⁴¹Cl in the s1/2–d3/2–f7/2 shell model with a contact force

⁴¹Cl is modelled as three protons and ten neutrons outside an inert ²⁸Si core, in the finite basis of the orbits 1s1/2, 0d3/2 and 0f7/2 at ε = 0, 1.3 and 3.6 MeV. They interact only through the contact force −C b³ δ(r₁ − r₂), for oscillator orbitals of length b, with C = 80 MeV for pairs of isospin 0 and 50 MeV for isospin 1. Bound the ground-state energy E, the lowest of 32,257 levels.

Bounds are rounded outwards (lower ones down, upper ones up). Gaps come from the printed numbers.

Some diagonal elements of the interaction V, in MeV:
d3/2–d3/2, J = 0…3: −1.67, −1.60, −0.33, −1.60
d3/2–f7/2, J = 2…5: −3.59, −1.20, −0.80, −1.52 (T = 0) and 0, −0.25, 0, −0.79 (T = 1)
f7/2–f7/2, J = 0…7: −2.43, −2.04, −0.58, −0.96, −0.28, −0.91, −0.14, −1.59
Between J = 0 pairs in s1/2, d3/2, f7/2, V ≈ [−2.03, −0.70, −0.89; −0.70, −1.67, −1.85; −0.89, −1.85, −2.43].

Average over all determinants of protons (s1/2)² (d3/2)¹, neutrons (s1/2)² (d3/2)⁴ (f7/2)⁴. Pair counts times means of the unrounded V, isospin 0 then 1, are 3·(−3.2540) + 3·(−2.0338) for s1/2–s1/2, 5·(−1.1905) + 15·(−0.2480) for s1/2–d3/2, 4·(−1.0715) + 12·(−0.2232) for s1/2–f7/2, 2.5·(−1.6000) + 7.5·(−0.5556) for d3/2–d3/2, 2·(−1.5715) + 18·(−0.3274) for d3/2–f7/2 and 6·(−0.3474) for f7/2–f7/2. With Σε = 20.9, this centroid gives E ≤ −30.88.

H is the sum over 78 pairs of V + (ε₁ + ε₂)/12, whose lowest eigenvalues, with their (J, T), are at least −4.293 (1⁺, 0), −4.119 (0⁺, 1), −3.184 (2⁻, 0) and −2.571 (1⁺, 0). So E ≥ 78·(−4.293) ≥ −334.86. By Sasaki's bound one pair state holds at most (13 − 1)/2 = 6 pairs, so filling the multiplets gives E ≥ 18·(−4.293) + 18·(−4.119) + 30·(−3.184) + 12·(−2.571) ≥ −277.79.

Minimizing ⟨H⟩ over two-body density matrices that obey necessary conditions gives a lower bound. Coupled to good angular momentum, the matrix has 47 entries, with ⟨T²⟩ ≥ 63/4. D, Q and G require ⟨O†O⟩ ≥ 0 for O = aa, a†a† and a†a, and T1 and T2 require ⟨O†O + OO†⟩ ≥ 0 for a†a†a† and a†a†a, in blocks labelled by the rank, parity and isospin of O. Where a row's optimum clearly violates a block not yet imposed, one is named. The last row gives up isospin averaging, to fix exactly Z = 3 valence protons.
conditions | blocks, largest size | E ≥ | gap | violated eigenvalue | time
D | 18, 4 | −324.14 | 5824% | G(2⁺, 0): −6.0 | 30 ms
DQ | 36, 4 | −317.65 | 5693% | G(1⁺, 0): −5.5 | 50 ms
DG | 42, 5 | −49.40 | 274% | Q(1⁺, 0): −0.19 | 70 ms
DQG | 60, 5 | −48.52 | 256% | T2(7/2⁻, 1/2): −0.21 | 80 ms
+T1 | 93, 13 | −44.89 | 183% | T2(1/2⁺, 1/2): −0.16 | 0.1 s
+T2 | 132, 38 | −40.36 | 92% | – | 0.4 s
+sharp Z | 144, 76 | −36.99 | 23% | – | 6 s
From above, Hartree–Fock (0.2 s) gives −32.73 and diagonalization in the better parity sector (16,160 states, 1 s) gives −35.83. So −36.99 ≤ E ≤ −35.83 MeV, with the lower bound from the +sharp Z row, whose own certificate isn't printed. Gaps to that upper bound are shares of 4.95 MeV, the trial state's gain below the centroid.

In the trial state, the DQG certificate's squares make up its gap of 12.69 MeV (G 70%, D 26%, Q 4%). Of its 24 G blocks, these matter most. Listed, from unrounded values, are the lowest eigenvalue at the DQ optimum, the MeV lost if the block is dropped, its squares' value in the trial state, and the main transitions in its leading square.
block | eigenvalue | loss | value | transitions
(1⁺, 0) | −5.50 | 10 | 0.81 | 76% f7/2→f7/2, 20% d3/2→d3/2, 4% s1/2→s1/2
(3⁺, 0) | −5.50 | 6.4 | 0.26 | 89% f7/2→f7/2, 11% d3/2→d3/2
(2⁻, 0) | −5.14 | 3.3 | 0.24 | 90% f7/2→d3/2, 10% d3/2→f7/2
(3⁻, 0) | −5.14 | 3.2 | 1.04 | 65% f7/2→s1/2, 18% s1/2→f7/2, 9% d3/2→f7/2
(1⁺, 1) | −1.50 | 2.8 | 1.98 | 52% s1/2→s1/2, 23% f7/2→f7/2, 20% d3/2→d3/2
(4⁻, 0) | −5.14 | 2.3 | 0.15 | 78% f7/2→d3/2, 14% f7/2→s1/2, 8% d3/2→f7/2
(5⁺, 0) | −4.81 | 1.5 | 0.16 | 100% f7/2→f7/2
(2⁻, 1) | −1.40 | 1.4 | 2.53 | 69% f7/2→d3/2, 31% d3/2→f7/2

The orbits' occupations (uncertified), and the number of pairs in the fullest J = 0 isotriplet, with I the total spin:
optimum | s1/2 | d3/2 | f7/2 | pairs | ⟨I²⟩
DQ | 2.00 | 4.00 | 7.00 | 78.00 | −1394.3
DQG | 2.80 | 4.70 | 5.50 | 2.85 | 0.04
+T1 | 3.00 | 4.55 | 5.45 | 2.85 | 0.2
+T2 | 3.38 | 5.32 | 4.30 | 2.69 | 2.6
Hartree–Fock | 3.94 | 5.06 | 4.00 | 2.91 | 16.0
diagonalization | 3.88 | 4.80 | 4.33 | 2.88 | 3.8

The lowest level of each of these spins, with the same H, has these two lower bounds and upper bound:
I | DQG | +T2, proton number fixed exactly | E ≤
1/2 | −48.51 | −36.96 | −34.15
3/2 | −48.42 | −36.85 | −35.83
5/2 | −48.26 | −36.65 | −33.73
7/2 | −48.02 | −36.34 | −33.53
9/2 | −47.71 | −35.90 | −33.28
11/2 | −47.32 | −35.32 | −33.10
13/2 | −46.84 | −34.58 | −32.80
These figures can't order I = 1/2, 5/2, 7/2 or 9/2 against I = 3/2. Above the I = 3/2 level, I = 11/2 lies at 0.51 to 3.75 and I = 13/2 lies at 1.25 to 4.05 MeV.